Coupled CH₃ tops in bromo(dimethyl)silane

In bromo(dimethyl)silane (SMILES C[SiH](C)Br), top 1 is a CH₃ on Si and top 2 a CH₃ on Si. Let φᵢ be top i's angle from the potential's minimum, right-handed about the bond that points out to it. With pᵢ = −i∂/∂φᵢ, yᵢ = 1 − cos 3φᵢ and sᵢ = sin 3φᵢ, the model on the torus is, in cm⁻¹,

H = 5.33p₁² + 5.33p₂² − 0.02p₁p₂ + 304y₁ + 304y₂ + 24y₁y₂ − 23s₁s₂.

The potential was fitted to MP2/def2-TZVP energies of relaxed structures (rms error 3 cm⁻¹), and the kinetic terms come from the moments of inertia; the rounded numbers define H. Each pᵢ is conserved modulo 3. Let E(σ₁,σ₂) be the lowest level with pᵢ ≡ σᵢ, and bound E(0,0), E(1,0), E(1,1) and E(1,−1) well enough to order them. All claims are about this model, not about experiment.

Bounds, including derived ones and the separated tops' levels, are rounded outwards (lower ones down, upper ones up), unless marked ≈. The percentage comes from the printed numbers.

First separate the tops, using −0.02p₁p₂ ≥ −0.01(p₁² + p₂²), 24y₁y₂ ≥ 0 and −23s₁s₂ ≥ −11.5(s₁² + s₂²). Then H ≥ h₁ + h₂, with h₁ = 5.32p₁² + 304y₁ − 11.5s₁² and h₂ the same for top 2. Plane waves with a bounded tail give their two lowest levels from below: h₁ has 79.573 and 233.234 for σ = 0, and 79.574 and 233.19 for σ = ±1. The sum of the two tops' lowest levels bounds a sector's lowest level. The smaller sum with one top excited, β, bounds its next level.

sector | separable bound | β
(0,0) | 159.146 | 312.807
(1,0) | 159.147 | 312.763
(1,1) | 159.148 | 312.764
(1,−1) | 159.148 | 312.764

Against the upper bound E(0,0) ≤ 164.938940 found below, this is 5.79 too low (3.5% of E(0,0), in 300 ms), whereas the product state closest to the last Ritz vector below gives E(0,0) ≤ 165.018, 0.079 higher. Switching on one coupling at a time (uncertified), −0.02p₁p₂ moves the level by −6.9×10⁻⁵ and leaves a slack of 0.15; 24y₁y₂ moves the level by 0.47 and leaves a slack of 0.47; −23s₁s₂ moves the level by −0.084 and leaves a slack of 5.2.

In waves with pᵢ = σᵢ + 3kᵢ, the diagonal is the kinetic energy plus 632, and the elements for a step in (p₁, p₂) are −164 for ±(3, 0), −164 for ±(0, 3), 11.75 for ±(3, 3) and 0.25 for ±(3, −3). Keep |kᵢ| ≤ M. The Ritz vector's mean and variance, evaluated exactly, go into Temple's inequality with β. In the table it first beats the separable bound at M = 3, where it is 165.153 − 200.64/(312.807 − 165.153) ≈ 163.79 for E(0,0). Differences between sectors are taken before the levels' bounds are rounded.

M | E(0,0) | E(1,0) − E(0,0) | E(1,1) − E(1,−1) | time
1 | [−23, 226] | [−257, 251] | [−275, 275] | 7 ms
2 | [148, 171] | [−24, 23] | [−27, 27] | 10 ms
3 | [163.7, 165.2] | [−1.7, 1.5] | [−2.2, 2.2] | 30 ms
4 | [164.907, 164.943] | [−0.050, 0.039] | [−0.07, 0.07] | 40 ms
5 | [164.93854, 164.93898] | [0.0001, 0.0014] | [−0.0011, 0.0011] | 70 ms
6 | [164.938936, 164.938940] | [0.0008791, 0.0008872] | [−8×10⁻⁶, 8×10⁻⁶] | 100 ms
7 | [164.938939, 164.938940] | [0.00088431, 0.00088435] | [−3.5×10⁻⁸, 3.4×10⁻⁸] | 100 ms
8 | [164.938939, 164.938940] | [0.00088433, 0.00088434] | [−1.03×10⁻⁹, −0.84×10⁻⁹] | 200 ms
9 | [164.938939, 164.938940] | [0.00088433, 0.00088434] | [−9.3608×10⁻¹⁰, −9.3578×10⁻¹⁰] | 300 ms

The sign of E(1,0) − E(0,0) is fixed at M = 5 and the sign of E(1,1) − E(1,−1) is fixed at M = 8. The last row's bounds also put E(1,1) − E(1,0) in [0.00088434, 0.00088435], so the order in bromo(dimethyl)silane is E(0,0) < E(1,0) < E(1,1) < E(1,−1). The splitting E(1,0) − E(0,0) is 26.511 to 26.512 MHz. For independent tops the splittings would add; here the mean of E(1,±1) departs from that by an amount in [6.44×10⁻⁹, 6.45×10⁻⁹]. Alone, and uncertified, −0.02p₁p₂ would make E(1,1) − E(1,−1) equal to −4.6×10⁻¹⁰, and −23s₁s₂ to 8.8×10⁻¹².

Gaps and ratios use the printed bounds unless stated. Intermediate decimals and uncertified values are each rounded from full precision. The conclusions use the row M = 9.